Delsarte–Yudin bounds for 16 particles on the sphere S² with the Hertzian repulsion max(0, 1 − r/1.4)^(5/2)

N = 16 classical particles lie on the unit sphere in ℝ³, and r is the chord between two. The energy E sums max(0, 1 − r/1.4)^(5/2) over all 120 pairs, and E₀ is its minimum. Particles may coincide.

Bounds, including those on the energy's second difference in N, are rounded outwards (lower ones down, upper ones up). Gaps and the slack on the trial come from the printed bounds, and shares of the slack are rounded so that they add up.

Write max(0, 1 − r/1.4)^(5/2) as f(t), with t = x·y = 1 − r²/2. The zonal polynomials of S² are P₁ = t, P₂ = (3t² − 1)/2, P₃ = (5t³ − 3t)/2, P₄ = (35t⁴ − 30t² + 3)/8, P₅ = (63t⁵ − 70t³ + 15t)/8, … By the addition theorem, each structure factor S_k = 1 + (1/8) Σ_pairs P_k(t) is a sum of squares. For h = Σ c_k P_k,
E = 128 c₀ − 8 h(1) + Σ_pairs (f − h) + 8 Σ_(k≥1) c_k S_k,
so E₀ ≥ 128 c₀ − 8 h(1) if h ≤ f and c₁, c₂, … ≥ 0. Numerically f = 0.0622 + 0.156 P₁ + 0.181 P₂ + 0.148 P₃ + 0.0967 P₄ + 0.0588 P₅ + 0.0407 P₆ + 0.0324 P₇ + 0.0257 P₈ + … No coefficient with 1 ≤ k ≤ 20 is below −10⁻⁵.

Linear programs find h, and interval arithmetic proves h ≤ f. The dual optimum (uncertified) gives a particle w partners at each contact point t, and its first negative S_k shows the least degree worth trying next. Up to degree 1 nothing beats h = 0 noticeably.
degree | t (w) with w ≥ 0.01 | f(t) | lower bound | next S_k ≤ −0.002 (k ≤ 30) | seconds
2 | −1 (3.7), 0.238 (11.3) | 0, 0.005 | 0.43 | S₃ = −6.3 | 0.07
3 | −0.617 (7.3), 0.45 (7.7) | 0, 0.032 | 1.953 | S₄ = −3.6 | 0.08
4 | −1 (1.6), −0.374 (7.3), 0.534 (6.1) | 0, 0, 0.054 | 2.646 | S₅ = −2.7 | 0.05
5 | −0.852 (3), −0.301 (5.2), 0.181 (2.3), 0.6 (4.5) | 0, 0, 0.002, 0.078 | 2.8633 | S₈ = −0.12 | 0.06
8 | −0.849 (3), −0.293 (5.2), 0.172 (2.2), 0.598 (4.6) | 0, 0, 0.002, 0.078 | 2.8634 | S₁₁ = −1.6 | 0.07
11 | −0.878 (2.1), −0.707 (1.4), −0.246 (5.2), 0.212 (1.8), 0.597 (4.6) | 0, 0, 0, 0.003, 0.077 | 2.8679 | S₁₂ = −0.61 | 0.07
15 | −0.858 (2.6), −0.674 (0.93), −0.228 (5.4), 0.206 (1.4), 0.592 (4.7) | 0, 0, 0, 0.003, 0.075 | 2.8683 | S₁₆ = −0.61 | 0.08
30 | −0.873 (2.4), −0.648 (1.3), −0.28 (2.2), −0.206 (2.7), 0.165 (1.7), 0.593 (4.7) | 0, 0, 0, 0, 0.002, 0.075 | 2.86931 | – | 0.1

The best of 300 descents has, numerically, the point group T, 2 kinds of site (12 + 4) and the Delaunay coordinations 5 (×12), 6 (×4). Its pairs lie at t = −0.931 (×6), −0.852 (×12), −0.700 (×6), −0.446 (×12), −1/3 (×6), −0.254 (×12), −0.190 (×12), 0.110 (×12), 0.405 (×12), 0.589 (×12), 0.631 (×6), 0.638 (×12), where f = 0, 0, 0, 0, 0, 0, 0, 0.0004840, 0.02288, 0.07392, 0.09267, 0.09628 (at the unrounded t). Its S_k start 0, 0, 8.9×10⁻⁵, 3.3×10⁻⁶, 0, 1.4, 3.3, 0.56. Its verified energy gives 2.86931 ≤ E₀ ≤ 2.87882. Relative to the upper bound, the gap is 85% at degree 2, 32% at 3, 8.1% at 4, 0.54% at 5, 0.54% at 8, 0.38% at 11, 0.37% at 15 and 0.33% at 30.

A short certificate is exactly
h = 0.051978 + 0.12738 P₁ + 0.13864 P₂ + 0.09816 P₃ + 0.04506 P₄ + 0.01154 P₅ + 0.00046 P₁₁,
with h ≤ f proved on 35 subintervals. It has h(1) = 0.473218 against f(1) = 1, so E₀ ≥ 2.8674. Its slack on the trial is 0.0114. From unrounded values, the S_k supply 2.0% of that. The table shares out the rest, assigning the trial's pairs to the nearest local minimum of f − h.
t | P₁, P₂, P₃, P₄, P₅, P₁₁ | f | h | pairs | share of slack
−0.877 | −0.877, 0.654, −0.371, 0.079, 0.172, −0.083 | 0 | −0.000004 | 18 | 8.8%
−0.708 | −0.708, 0.252, 0.175, −0.405, 0.377, 0.1 | 0 | −0.000004 | 6 | 0.2%
−0.246 | −0.246, −0.409, 0.332, 0.164, −0.338, 0.066 | 0 | −0.000002 | 42 | 28.9%
0.211 | 0.211, −0.433, −0.293, 0.217, 0.317, −0.152 | 0.003382 | 0.003382 | 12 | 14.5%
0.597 | 0.597, 0.035, −0.364, −0.406, −0.145, −0.232 | 0.077077 | 0.077068 | 42 | 45.6%

The same h gives E₀ ≥ 0.025989N² − 0.236609N for every N.
N | lower | upper
14 | 1.7813 | 1.8104
15 | 2.2983 | 2.3219
16 | 2.8674 | 2.87882
17 | 3.4884 | 3.5146
18 | 4.1614 | 4.1878
With the best bounds for 16, this puts E₀(17) − 2E₀(16) + E₀(15) between 0.029 and 0.098.